Coupled CH₃ and SiH₃ tops in methoxysilane

In methoxysilane (SMILES CO[SiH3]), top 1 is a CH₃ on O and top 2 a SiH₃ on O. Let φᵢ be top i's angle from the potential's minimum, right-handed about the bond that points out to it. With pᵢ = −i∂/∂φᵢ, yᵢ = 1 − cos 3φᵢ and sᵢ = sin 3φᵢ, the model on the torus is, in cm⁻¹,

H = 6.98p₁² + 4.96p₂² − 3.69p₁p₂ + 109y₁ + 233y₂ − 64y₁y₂ + 65s₁s₂.

The potential was fitted to MP2/def2-TZVPP energies of relaxed structures (rms error 4 cm⁻¹), and the kinetic terms come from the moments of inertia; the rounded numbers define H. Each pᵢ is conserved modulo 3. Let E(σ₁,σ₂) be the lowest level with pᵢ ≡ σᵢ, and bound E(0,0), E(1,0), E(0,1), E(1,1) and E(1,−1) well enough to order them. All claims are about this model, not about experiment.

Bounds, including derived ones and the separated tops' levels, are rounded outwards (lower ones down, upper ones up), unless marked ≈. The percentage comes from the printed numbers.

First separate the tops, using −3.69p₁p₂ ≥ −1.845(p₁² + p₂²), −64y₁y₂ ≥ −32(y₁² + y₂²) and 65s₁s₂ ≥ −32.5(s₁² + s₂²), with y² = 2y − s². Then H ≥ h₁ + h₂, with h₁ = 5.135p₁² + 45y₁ − 0.5s₁² and h₂ = 3.115p₂² + 169y₂ − 0.5s₂². Plane waves with a bounded tail give their two lowest levels from below: h₁ has 28.041 and 87.251 for σ = 0, and 29.144 and 74.53 for σ = ±1; h₂ has 46.732 and 136.279 for σ = 0, and 46.733 and 136.245 for σ = ±1. The sum of the two tops' lowest levels bounds a sector's lowest level. The smaller sum with one top excited, β, bounds its next level.

sector | separable bound | β
(0,0) | 74.773 | 133.983
(1,0) | 75.876 | 121.262
(0,1) | 74.774 | 133.984
(1,1) | 75.877 | 121.263
(1,−1) | 75.877 | 121.263

Against the upper bound E(0,0) ≤ 113.977011 found below, this is 39.2 too low (34% of E(0,0), in 400 ms), whereas the product state closest to the last Ritz vector below gives E(0,0) ≤ 120.4, 6.4 higher. Switching on one coupling at a time (uncertified), −3.69p₁p₂ moves the level by −1.4 and leaves a slack of 19; −64y₁y₂ moves the level by −3.0 and leaves a slack of 8.4; 65s₁s₂ moves the level by −1.5 and leaves a slack of 19.

In waves with pᵢ = σᵢ + 3kᵢ, the diagonal is the kinetic energy plus 278, and the elements for a step in (p₁, p₂) are −22.5 for ±(3, 0), −84.5 for ±(0, 3), −32.25 for ±(3, 3) and 0.25 for ±(3, −3). Keep |kᵢ| ≤ M. The Ritz vector's mean and variance, evaluated exactly, go into Temple's inequality with β. In the table it first beats the separable bound at M = 2, where it is 115.46 − 700.73/(133.983 − 115.46) ≈ 77.6 for E(0,0). Differences between sectors are taken before the levels' bounds are rounded.

M | E(0,0) | E(1,0) − E(0,0) | E(0,1) − E(0,0) | E(1,1) − E(1,−1) | time
1 | no bound | no bound | no bound | no bound | 8 ms
2 | [77, 116] | [−136, 39] | [−48, 39] | [−185, 191] | 10 ms
3 | [112.2, 114.1] | [−5.0, 2.1] | [−2.9, 1.9] | [−9, 9] | 30 ms
4 | [113.941, 113.978] | [0.20, 0.35] | [−0.08, 0.05] | [−0.23, 0.23] | 50 ms
5 | [113.97667, 113.97702] | [0.3034, 0.3048] | [0.0026, 0.0039] | [−0.0039, 0.0013] | 80 ms
6 | [113.977009, 113.977011] | [0.30439, 0.30440] | [0.0035244, 0.0035314] | [−0.001310, −0.001279] | 100 ms
7 | [113.977010, 113.977011] | [0.30439, 0.30440] | [0.0035296, 0.0035297] | [−0.0012948, −0.0012946] | 200 ms

The sign of E(1,0) − E(0,0) is fixed at M = 4, the sign of E(0,1) − E(0,0) is fixed at M = 5 and the sign of E(1,1) − E(1,−1) is fixed at M = 6. The last row's bounds also put E(1,0) − E(0,1) in [0.30086, 0.30087] and E(1,1) − E(1,0) in [0.00099550, 0.00099557], so the order in methoxysilane is E(0,0) < E(0,1) < E(1,0) < E(1,1) < E(1,−1). The splitting E(1,0) − E(0,0) is 9.1253 to 9.1257 GHz. For independent tops the splittings would add; here the mean of E(1,±1) departs from that by an amount in [−0.00189, −0.00188]. Alone, and uncertified, −3.69p₁p₂ would make E(1,1) − E(1,−1) equal to −9.5×10⁻⁵, and 65s₁s₂ to −3.6×10⁻⁷.

Gaps and ratios use the printed bounds unless stated. Intermediate decimals and uncertified values are each rounded from full precision. The conclusions use the row M = 7.